Density-matrix bounds for H₂GeF as the Ge–F bond stretches, (7e, 7o)

The model geometry is Cs, with these bond lengths in Å: Ge–F 1.75; each Ge–H 1.55. Angles: H1–Ge–H2 113°, H1–Ge–F 106°. From there Ge–F is set to r = 1.5, 1.75, 2.1, 2.5, 3, 3.5 and 4.4 Å, the pieces moving rigidly. At each point H is the Coulomb Hamiltonian of 7 electrons in the 7 natural orbitals of a ²A′ CASSCF/cc-pVDZ solution, with 18 inner orbitals (13 a′, 5 a″) kept full. This finite model is defined by its integrals in double precision, and its lower bounds say nothing about the continuum.

Orbitals at 1.75 Å (Cs labels; main atomic weights):
1 (a′): σ(Ge–F, Ge–H); Ge 4s 45%, F 2p 27%
2 (a′): σ(Ge–F); F 2p 50%, H 1s 22%
3 (a″): σ(Ge–H); H 1s 59%, Ge 4p 39%
4 (a′): on Ge; Ge 4p 68%, Ge 4s 21%
5 (a′): σ*(Ge–H); H 1s 39%, Ge 4s 27%
6 (a″): σ*(Ge–H); Ge 4p 53%, H 1s 39%
7 (a′): σ*(Ge–F); Ge 4p 52%, F 2p 8%, non-valence 31%

E(r) is H's lowest doublet eigenvalue, in millihartree (mEh) from −2175.928 hartree. The correlation energy will mean its depth below Φ, the high-spin determinant of these orbitals with most weight in that state. How do the lower bounds hold up along this path, and what do they prove about its shape?

Energy bounds are rounded outwards (lower ones down, upper ones up). The gaps and percentages that follow come from the printed numbers.

⟨H⟩ is linear in the one- and two-electron density matrices (the moments), so its minimum under conditions that every state obeys is a lower bound, here certified in interval arithmetic. The minimizing moments are called the optimum. With annihilators a, occupations n = a†a and their total N, ⟨B†B⟩ ≥ 0 for any linear combination B of monomials aa (D), a†a† (Q) or a†a (G). For aaa (T1) or a†aa (T2), the three-electron terms cancel in ⟨B†B + BB†⟩ ≥ 0. With S_z = S = 1/2, the sum rules are ⟨X(N↑ − 4)⟩ = ⟨X(N↓ − 3)⟩ = ⟨XS₊⟩ = 0 for X = 1 or a†a.

Full CI gives the trial state Ψ (²A′), which is numerically exact, so the gaps below are the lower bounds' own slack.
r | natural occupations | weight of Φ | correlation energy | E ≤
1.5 Å | 1.99 1.98 1.97 1.00 0.03 0.02 0.01 | 0.97 | 45.1 | 7.999
1.75 Å | 1.99 1.98 1.97 1.00 0.03 0.02 0.02 | 0.97 | 50.6 | −50.962
2.1 Å | 1.98 1.97 1.95 1.00 0.05 0.02 0.02 | 0.95 | 61.2 | −20.063
2.5 Å | 1.98 1.97 1.88 1.01 0.12 0.03 0.02 | 0.91 | 83.9 | 34.313
3 Å | 1.98 1.97 1.78 1.00 0.21 0.03 0.02 | 0.80 | 92.7 | 72.809
3.5 Å | 1.98 1.97 1.92 1.00 0.07 0.03 0.02 | 0.94 | 50.0 | 73.271
4.4 Å | 1.98 1.97 1.92 1.00 0.08 0.03 0.02 | 0.94 | 50.1 | 73.629

Lower bounds, with each gap as a share of the correlation energy:
r | DQ | DQG | DQG+T1 | DQG+T1+T2
1.5 Å | −22.0 (67%) | 5.24 (6.1%) | 7.665 (0.74%) | 7.989 (0.022%)
1.75 Å | −84.9 (67%) | −54.46 (6.9%) | −51.465 (0.99%) | −50.979 (0.034%)
2.1 Å | −61.2 (67%) | −24.90 (7.9%) | −20.881 (1.3%) | −20.096 (0.054%)
2.5 Å | −13.8 (57%) | 27.33 (8.3%) | 32.872 (1.7%) | 34.244 (0.082%)
3 Å | 8.2 (70%) | 63.70 (9.8%) | 70.32 (2.7%) | 72.677 (0.14%)
3.5 Å | 21.8 (103%) | 68.46 (9.6%) | 72.159 (2.2%) | 73.245 (0.052%)
4.4 Å | 23.3 (100%) | 68.98 (9.3%) | 72.547 (2.2%) | 73.605 (0.048%)
mean seconds | 0.4 | 0.5 | 1.0 | 8.0

Next is the DQG optimum, uncertified. An eigenvalue is the least value of a condition's mean square over B with coefficients of norm 1 (– if above −10⁻⁵).
r | DQG gap | largest difference from Ψ's occupations | T1 eigenvalue | T2 eigenvalue | gap closed by T1
1.5 Å | 2.759 | 0.0023 | −0.0038 | −0.0054 | 88%
1.75 Å | 3.498 | 0.0026 | −0.0047 | −0.0066 | 86%
2.1 Å | 4.837 | 0.0044 | −0.0064 | −0.0090 | 83%
2.5 Å | 6.983 | 0.0080 | −0.0091 | −0.014 | 79%
3 Å | 9.109 | 0.041 | −0.011 | −0.016 | 73%
3.5 Å | 4.811 | 0.016 | −0.0072 | −0.0091 | 77%
4.4 Å | 4.649 | 0.016 | −0.0069 | −0.0090 | 77%

At 1.75 Å, Ψ has the leading weights |2221000⟩ 0.967, |2201200⟩ 0.0036, |2111110⟩ 0.0031 (digits are occupations of that point's natural orbitals, in order). The DQG optimum violates T1, for example on orbitals 3 [σ(Ge–H)], 4 [on Ge] and 5, 6 [σ*(Ge–H)]. Take B₁ = a₆↓a₄↓a₃↑ and B₂ = a₆↓a₅↓a₃↑ (braces are anticommutators).
rounded mean of | Ψ | DQG
{B₁†, B₁} = n₃↑n₄↓n₆↓ + (1−n₃↑)(1−n₄↓)(1−n₆↓) = 1 − n₃↑ − n₄↓ − n₆↓ + n₃↑n₄↓ + n₃↑n₆↓ + n₄↓n₆↓ | 0.0064 | 0.0033
{B₂†, B₂} = n₃↑n₅↓n₆↓ + (1−n₃↑)(1−n₅↓)(1−n₆↓) | 0.0038 | 0.0030
{B₁†, B₂} = [n₃↑n₆↓ − (1−n₃↑)(1−n₆↓)]a†₄↓a₅↓ = −(1 − n₃↑ − n₆↓)a†₄↓a₅↓ | 0.0041 | 0.0046
In the last column the cross term's size exceeds the Cauchy–Schwarz limit √(0.0033×0.0030) = 0.0031. For B = B₁ − B₂, ⟨B†B + BB†⟩ = 0.0033 + 0.0030 − 2×0.0046 = −0.0029, against 0.0020 in Ψ. Alone, this 2×2 block gives E ≥ −54.43, closing 0.9% of the gap.

That optimum also violates T2, for example on orbitals 1 [σ(Ge–F, Ge–H)], 2 [σ(Ge–F)] and 3 [σ(Ge–H)]. Take B₁ = a†₃↑a₃↓a₁↓ and B₂ = a†₃↑a₃↓a₂↓.
rounded mean of | Ψ | DQG
{B₁†, B₁} = n₁↓(1−n₃↑)n₃↓ + (1−n₁↓)n₃↑(1−n₃↓) = n₃↑ − n₁↓n₃↑ + n₁↓n₃↓ − n₃↑n₃↓ | 0.0025 | 0.0025
{B₂†, B₂} = n₂↓(1−n₃↑)n₃↓ + (1−n₂↓)n₃↑(1−n₃↓) | 0.0024 | 0.0021
{B₁†, B₂} = [(1−n₃↑)n₃↓ − n₃↑(1−n₃↓)]a†₁↓a₂↓ = −(n₃↑ − n₃↓)a†₁↓a₂↓ | −0.0022 | −0.0029
In the last column the cross term's size exceeds the Cauchy–Schwarz limit √(0.0025×0.0021) = 0.0023. For B = B₁ + B₂, ⟨B†B + BB†⟩ = 0.0025 + 0.0021 − 2×0.0029 = −0.0012, against 0.0005 in Ψ. Alone, this 2×2 block gains next to nothing.

At 3 Å, where the DQG gap is largest in mEh, Ψ has the leading weights |2221000⟩ 0.802, |2211100⟩ 0.132, |2201200⟩ 0.030. The DQG optimum violates T2, for example on orbitals 2 [σ(Ge–H)], 3 [mixed] and 6, 7 [σ*(Ge–H)]. Take B₁ = a†₆↓a₇↑a₃↑ and B₂ = a†₆↓a₆↑a₂↑.
rounded mean of | Ψ | DQG
{B₁†, B₁} = n₃↑(1−n₆↓)n₇↑ + (1−n₃↑)n₆↓(1−n₇↑) = n₆↓ − n₃↑n₆↓ + n₃↑n₇↑ − n₆↓n₇↑ | 0.0063 | 0.0027
{B₂†, B₂} = n₂↑n₆↑(1−n₆↓) + (1−n₂↑)(1−n₆↑)n₆↓ | 0.0048 | 0.0001
{B₁†, B₂} = [(1−n₆↓) + n₆↓]a†₃↑a†₇↑a₆↑a₂↑ = a†₃↑a†₇↑a₆↑a₂↑ | 0.0030 | 0.0030
In the last column the cross term's size exceeds the Cauchy–Schwarz limit √(0.0027×0.0001) = 0.0005. For B = B₁ − B₂, ⟨B†B + BB†⟩ = 0.0027 + 0.0001 − 2×0.0030 = −0.0032, against 0.0051 in Ψ. Alone, this 2×2 block gives E ≥ 63.72, closing 0.2% of the gap.

That optimum also violates T1, for example on orbitals 1 [σ(Ge–H)], 5 [Ge 4p] and 6 [σ*(Ge–H)]. For B = a₆↓a₅↓a₁↓, {B†, B} = n₁↓n₅↓n₆↓ + (1−n₁↓)(1−n₅↓)(1−n₆↓) = 1 − n₁↓ − n₅↓ − n₆↓ + n₁↓n₅↓ + n₁↓n₆↓ + n₅↓n₆↓ has the mean 0.003 in Ψ, but −0.002 in that optimum. Alone, this inequality gains next to nothing.

At 4.4 Å, Ψ has the leading weights |2221000⟩ 0.937, |2201200⟩ 0.036, |1121011⟩ 0.0069. The DQG optimum violates T2, for example on orbitals 2 [σ(Ge–H)], 5 [Ge 4p] and 7 [σ*(Ge–H)]. Take B₁ = a†₇↑a₅↑a₂↑ and B₂ = a†₅↓a₇↓a₂↑.
rounded mean of | Ψ | DQG
{B₁†, B₁} = n₂↑n₅↑(1−n₇↑) + (1−n₂↑)(1−n₅↑)n₇↑ = n₇↑ + n₂↑n₅↑ − n₂↑n₇↑ − n₅↑n₇↑ | 0.043 | 0.050
{B₂†, B₂} = n₂↑(1−n₅↓)n₇↓ + (1−n₂↑)n₅↓(1−n₇↓) | 0.005 | −0.001
{B₁†, B₂} = [n₂↑ + (1−n₂↑)]a†₅↑a†₅↓a₇↓a₇↑ = a†₅↑a†₅↓a₇↓a₇↑ | 0.007 | 0.013
The last column's −0.001 for B₂ is already impossible, and the cross term makes it worse. For B = B₁ − 3B₂, ⟨B†B + BB†⟩ = 0.050 − 9×0.001 − 6×0.013 = −0.037, against 0.046 in Ψ. Alone, this 2×2 block, the better of two tried, gives E ≥ 69.00, closing 0.4% of the gap.

One point's lower bound and another's upper bound enclose E(4.4 Å) − E(1.75 Å), which the trial energies put at 124.591.
conditions | at least | at most | width over that
DQG | 68.98 − (−50.962) = 119.942 | 73.629 − (−54.46) = 128.089 | 6.5%
DQG+T1 | 72.547 − (−50.962) = 123.509 | 73.629 − (−51.465) = 125.094 | 1.3%
DQG+T1+T2 | 73.605 − (−50.962) = 124.567 | 73.629 − (−50.979) = 124.608 | 0.033%
DQG proves that 1.75 Å is the lowest of these points in this orbital space, whereas DQ cannot rule out 2.1 Å.